First hole band in a continuum model of alternately twisted trilayer WS₂ at 1.5°, with a 2 meV bias

Take a moiré period of 12.1 nm and a mass of 0.4 mₑ, rounded so that a wave p = (h, j), in reciprocal vectors 60° apart, costs 34|p|² = 34(h² + hj + j²) meV. Summing over g = (1, 0), (−1, 1), (0, −1), and with illustrative couplings, one valley's holes see −10 Σ cos(g·r + 108°) + 1 in layer 1, −20 Σ cos(g·r − 108°) in layer 2 and −10 Σ cos(g·r + 108°) − 1 in layer 3. Tunnelling out of layer 2 multiplies by −18 Σ exp(iq·r), over q = (−1/3, −1/3), (2/3, −1/3), (−1/3, 2/3). Bloch vector k has p = k + G + K in layers 1 and 3 and k + G − K in layer 2, with K = (1/3, 1/3). G is any reciprocal vector. With bands E₁(k) ≤ E₂(k) ≤ …, bound the first one's width W and the gap Δ = min E₂ − max E₁, and test whether the band is topological.

Bounds not marked as approximate are rounded outwards (lower ones down, upper ones up), scaled squared distances up and margins down. Percentages and bounds on W and Δ come from the printed numbers.

The potential is at least −58.7 and the tunnelling at most 76.4 in norm, so H ≥ 34|p|² − 135.1. Using that on the waves beyond a cutoff, in the Schur complement, gives a lower matrix to set against Ritz's. At Γ and ±K, combine each wave with its turns by 120°, which takes (1, 0) to (−1, 1), and by 240°, weighted by 1, ωᵐ and ω²ᵐ, with ω = exp(2πi/3). H conserves this rotation index m, and the waves with |p|² ≤ 1/3 give these small matrices:

k | m | layer: diagonal entry | size of coupling | lowest level ≤ | with more waves
Γ | 0 | 1: 34/3 + 1 − 10 cos 108° ≈ 15.424; 2: 34/3 − 20 cos 108° ≈ 17.514; 3: 34/3 − 1 − 10 cos 108° ≈ 13.424 | 36, 36 | −34.97 | [−40.75, −40.74]
Γ | 1 | 1: 34/3 + 1 − 10 cos 228° ≈ 19.025; 2: 34/3 − 20 cos 228° ≈ 24.716; 3: 34/3 − 1 − 10 cos 228° ≈ 17.025 | 18, 18 | −4.32 | [−24.36, −24.35]
Γ | 2 | 1: 34/3 + 1 − 10 cos 348° ≈ 2.55; 2: 34/3 − 20 cos 348° ≈ −8.23; 3: 34/3 − 1 − 10 cos 348° ≈ 0.55 | 18, 18 | −29.27 | [−33.35, −33.34]
K | 0 | 1: 34/3 + 1 − 10 cos 108° ≈ 15.42; 2: 0; 3: 34/3 − 1 − 10 cos 108° ≈ 13.42 | 18√3, 18√3 | −37.47 | [−44.50, −44.49]
K | 1 | 1: 34/3 + 1 − 10 cos 348° ≈ 2.552; 3: 34/3 − 1 − 10 cos 348° ≈ 0.552 | 0 | 0.56 | [−21.43, −21.42]
K | 2 | 1: 34/3 + 1 − 10 cos 228° ≈ 19.025; 3: 34/3 − 1 − 10 cos 228° ≈ 17.025 | 0 | 17.03 | [−20.68, −20.67]
−K | 0 | 1: 1; 2: 34/3 − 20 cos 108° ≈ 17.51; 3: −1 | 18√3, 18√3 | −36.21 | [−43.22, −43.21]
−K | 1 | 2: 34/3 − 20 cos 348° ≈ −8.2296 | – | −8.22 | [−30.82, −30.81]
−K | 2 | 2: 34/3 − 20 cos 228° ≈ 24.72 | – | 24.72 | [−19.06, −19.05]

In the whole zone |k| ≤ 1/√3, and one lower matrix serves for all levels below −20 if the omitted waves lie higher:

waves | omitted waves at least | upper − lower for E₁ and E₂ at the corners
36 | 34(√(13/3) − 1/√3)² − 135.1 ≈ −58 | no bound
63 | 34(√(19/3) − 1/√3)² − 135.1 ≈ −7 | up to about 13
108 | 34(√(31/3) − 1/√3)² − 135.1 ≈ 101 | up to about 0.00079

The rotations and a mirror with complex conjugation leave 1/6 of the zone, a triangle with corners Γ = (0, 0), K′ = (2/3, −1/3) and K = (1/3, 1/3) (K′ is equivalent to −K). Cut it into cells, and let μ ≤ E₁ be the lower matrix's least eigenvalue. For any point c, μ − 34|k − c|² is concave in k, so its least value at the corners bounds the whole cell. With rounded entries, four triangles give E₁ ≥ −45.80:

corners | μ there | c | 34 × squared distance to c | least difference
Γ, (1/3, −1/6), (1/6, 1/6) | −40.75, −42.52, −43.10 | (0.23, 0.03) | 2.07, 0.99, 0.48 | −43.58
(1/6, 1/6), (1/3, −1/6), K | −43.10, −42.52, −44.50 | (0.33, 0.14) | 0.79, 3.17, 1.30 | −45.80
(1/3, −1/6), (1/2, 0), K | −42.52, −43.66, −44.50 | (0.33, 0.14) | 3.17, 0.84, 1.30 | −45.80
(1/3, −1/6), K′, (1/2, 0) | −42.52, −43.22, −43.66 | (0.54, −0.14) | 1.67, 0.99, 0.54 | −44.21

From above, freeze each cell's lowest state at its centre. Its energy is convex in k, so the corners prove E₁ ≤ −39.70:

corners | frozen state's energy there
Γ, (1/6, −1/12), (1/6, 1/6) | −39.70, −40.83, −41.81
(1/6, −1/12), (1/3, −1/6), (1/6, 1/6) | −40.97, −41.75, −41.62
(1/6, 1/6), (1/3, −1/6), K | −42.86, −39.74, −43.16
(1/3, −1/6), K′, K | −41.30, −40.70, −40.49

E₂ is bounded from below like E₁, after adding to the lower matrix a large multiple of the projector on the centre's lowest state, which has rank one. Conversely, E₁ ≤ −44.49183 at K, E₁ ≥ −40.74004 at Γ and E₂ ≤ −33.34035 at Γ, so Δ ≤ 7.39969 and W ≥ 3.75179. The slack is the distance to that, as a share of it. Now bisect the worst cell repeatedly, each half keeping its parent's bound if that is better. Here the corner values and distances aren't rounded.

triangles, at most | min E₁ ≥ | max E₁ ≤ | min E₂ ≥ | W ≤ | slack | time
4 | −45.75 | −39.70 | −33.97 | 6.05 | 61% | 0.3 s
16 | −44.503 | −40.719 | −33.341 | 3.784 | 0.86% | 1.1 s
64 | −44.49203 | −40.74002 | −33.34067 | 3.75201 | 0.0059% | 2.8 s

So 3.75179 ≤ W ≤ 3.75201 and 7.39935 ≤ Δ ≤ 7.39969 meV. The band is isolated, with Δ/W ≥ 1.9, and has m = 0, 0 and 0 at Γ, K and −K. Up to sign, their sum is the Chern number modulo 3, so that is a multiple of 3, perhaps zero.

As the bias (half of which is added to layer 1, and half taken from the last layer) varies from its 2 meV, these are the lowest state's m and the least margin by which it lies below the next:

bias | Γ | K | −K
0 | 0, by 7.3 | 0, by 23 | 0, by 12
5 | 0, by 7.4 | 0, by 22 | 0, by 12
15 | 0, by 7.4 | 0, by 21 | 0, by 12
40 | 0, by 7.3 | 0, by 16 | 0, by 15
80 | 0, by 4.1 | 0, by 7.9 | 0, by 23